Weighted clusters for the spin-1 bilinear-biquadratic model on a five-coordinated tetragonal net, J = (−1, −1, −1), b = 2

Spins 1 sit on an infinite five-coordinated tetragonal net. Its 3D cell has eight sites (A1 to A8), and A4(0,0,−1) is A4 shifted by (0,0,−1) cells. Each cell's 20 bonds form three symmetry classes:
class 1, J₁ = −1: A1–A2, A1–A4(0,0,−1), A2–A6(0,−1,1), A3–A5(0,0,−1), A3–A7, A4–A6(0,−1,0), A5–A8, A7–A8(0,0,1) (making chains)
class 2, J₂ = −1: A1–A3, A1–A8(1,0,0), A2–A5(1,0,0), A2–A7(1,−1,0), A3–A6, A4–A5, A4–A7(0,−1,0), A6–A8(1,0,0) (making squares)
class 3, J₃ = −1: A1–A6(0,−1,0), A2–A4, A3–A8, A5–A7 (making dimers)
H = Σ J [Sᵢ·Sⱼ + b (Sᵢ·Sⱼ)²] counts each bond once, with b = 2 and ħ = 1. Bound the ground-state energy per site, e.

Bounds are rounded outwards (lower ones down, upper ones up), and a tiny safety margin can shift even round values. Gaps and percentages come from the printed numbers.

Let c₁, c₂, c₃ be the means of ⟨S·S⟩ over each class and q₁, q₂, q₃ those of ⟨(S·S)²⟩ over each class. Then e = −c₁ − c₂ − 0.5 c₃ − 2q₁ − 2q₂ − q₃. One bond has S·S = −2, −1, 1 at total spin 0, 1, 2, with levels −6, −1, −3. Term by term, e ≥ −(5/2) × 6 = −15.0000.

Any state bounds e from above. These repeat a unit along the given cell vectors, perhaps with commuting or disjoint gates on top, so that interval arithmetic can evaluate them on the infinite lattice.
optimized unit | repeated by | e ≤
eight unentangled spins | (1,0,0) (0,1,0) (0,0,1) | −10 + 10⁻⁶
one 10-site and one 6-site cluster | (1,0,0) (0,2,0) (0,0,1) | −10.1706
two 8-site clusters joined by four 3-site and two 2-site gates | (1,0,0) (0,1,1) (0,1,−1) | −10.2548

For Anderson's cluster bound, spread one cell's total couplings, −8 for c₁, −8 for c₂, −4 for c₃, −16 for q₁, −16 for q₂ and −8 for q₃, over the matching terms in a cluster, to make an operator W. Averaged over its symmetry copies, ⟨W⟩ = 8e in the ground state, so e ≥ λ/8 for its lowest eigenvalue λ. The weights can be tuned, and other terms added with weights that cancel over equivalent places, since neither changes that average. These are five of 36 clusters tried with tuned weights, each the best trade-off of bound and simplicity in its size range, except IV, picked as a weaker contrast:
I, A1 with its five neighbours: A1, A6(0,−1,0), A3, A8(1,0,0), A2, A4(0,0,−1)
II, A1 with its five neighbours and one further site: A1, A6(0,−1,0), A3, A8(1,0,0), A6, A2, A4(0,0,−1)
III, A1 with its five neighbours and two further sites: A1, A6(0,−1,0), A3, A8(1,0,0), A2, A4(0,0,−1), A7, A7(1,0,−1)
IV, a hexagon with two of its 16 neighbours: A1, A2, A4, A5, A7, A3, A8, A6(0,−1,0)
V, a class-3 bond with its eight neighbours: A1, A6(0,−1,0), A2, A4, A2(0,0,−1), A4(0,0,−1), A3, A3(0,−1,0), A8(1,0,0), A8(1,−1,0)

The table has certified lower bounds on e, with the number of free weights in brackets. The gap is from a row's best bound to the best trial state's energy, relative to 3.5881, that state's depth below the infinite-temperature energy −20/3.
cluster | sites | bonds by class | equal weights | tuned weights | added pair terms | added four-site terms | gap | seconds
I | 6 | 2+2+1 | −11.0001 | none free | none free | none free | 21% | <0.1
II | 7 | 2+4+1 | −11.1078 | −10.8921 (2) | −10.8492 (4) | none free | 17% | 0.2
III | 8 | 4+2+1 | −11.1201 | −10.8819 (2) | −10.8300 (4) | none free | 16% | 0.7
IV | 8 | 4+2+4 | −11.3584 | none free | −11.2767 (2) | none free | 28% | 0.4
V | 10 | 4+4+3 | −10.9204 | −10.7470 (2) | none free | not run | 14% | 6
On V, tuned weights close 26% of the gap from −10.9204 and added pair terms none. The 7 sites of II beat the 8 of IV by 0.4275.

Number the sites of V from 1 to 10. Each row's terms share its weight evenly.
for | terms | equal weight | mean in a ground state of that W | tuned weight
c₁ | 1–3, 1–6, 2–4, 2–5 | −8 | −0.370 | −8
c₂ | 1–7, 1–9, 2–8, 2–10 | −8 | −0.544 | −8
c₃ | 1–2 | −4/3 | −0.115 | −6.8
c₃ | 3–4, 5–6 | −8/3 | −0.874 | 2.8
q₁ | 1–3, 1–6, 2–4, 2–5 | −16 | 2.275 | −16
q₂ | 1–7, 1–9, 2–8, 2–10 | −16 | 2.528 | −16
q₃ | 1–2 | −8/3 | 1.944 | −10.3
q₃ | 3–4, 5–6 | −16/3 | 2.838 | 2.3
Equal weights let q₃ be 1.944 on 1–2 but 2.838 on the equivalent 3–4. Tuning gives these two terms the weights −10 and 1.2, and both means become 2.221 in a mixture of the tuned W's lowest states. For total Sᶻ = 0, 1, 2, 3, 4, W's lowest levels are −85.9757, −85.3017, −85.3017, −83.6381, −83.5523, and no other sector goes below the least of them. With these rounded weights, interval Cholesky factorization proves W ≥ −85.9757, so e ≥ −10.7470.

So −10.7470 ≤ e ≤ −10.2548, which is 0.2548 to 0.7470 below the unentangled state's −10. Diagonalizing 8 sites with periods (1,0,0) (0,1,0) (0,0,1) gives an uncertified −10.8113, which the lower bound rules out for the infinite lattice.
uncertified mean | optimum of cluster V | best trial state | difference × coefficient in e
c₁ | −0.3678 | −0.1479 | −0.2199
c₂ | −0.3703 | −0.2115 | −0.1588
c₃ | −0.3163 | −0.2678 | −0.0243
q₁ | 2.3527 | 2.0963 | 0.5128
q₂ | 2.3584 | 2.1651 | 0.3866
q₃ | 2.2212 | 2.2254 | −0.0042
The last column adds up to 0.4922, which is cluster V's gap.

Retuning cluster III, without added terms, at other values of b gives these bounds, beside some of its uncertified means:
b | e ≥ | q₁ | q₂ | q₃
0.5 | −3.7501 | 1.00 | 1.00 | 1.00
1 | −5.0001 | 1.79 | 1.79 | 1.79
1.5 | −7.9165 | 2.34 | 2.35 | 2.42
2.5 | −13.8626 | 2.37 | 2.38 | 2.44
3 | −16.8501 | 2.37 | 2.39 | 2.44
4 | −22.8340 | 2.38 | 2.39 | 2.43
Used as a trial state at another b, the original ground state has energy e + (−q₁ − q₂ − 0.5 q₃)(b − 2), which can't be below that row's bound. Since e ≤ −10.2548, b = 4 gives q₁ + q₂ + 0.5 q₃ ≤ (−22.8340 + 10.2548)/(−2) ≤ 6.290 and b = 1 gives q₁ + q₂ + 0.5 q₃ ≥ (−5.0001 + 10.2548)/1 ≥ 5.254.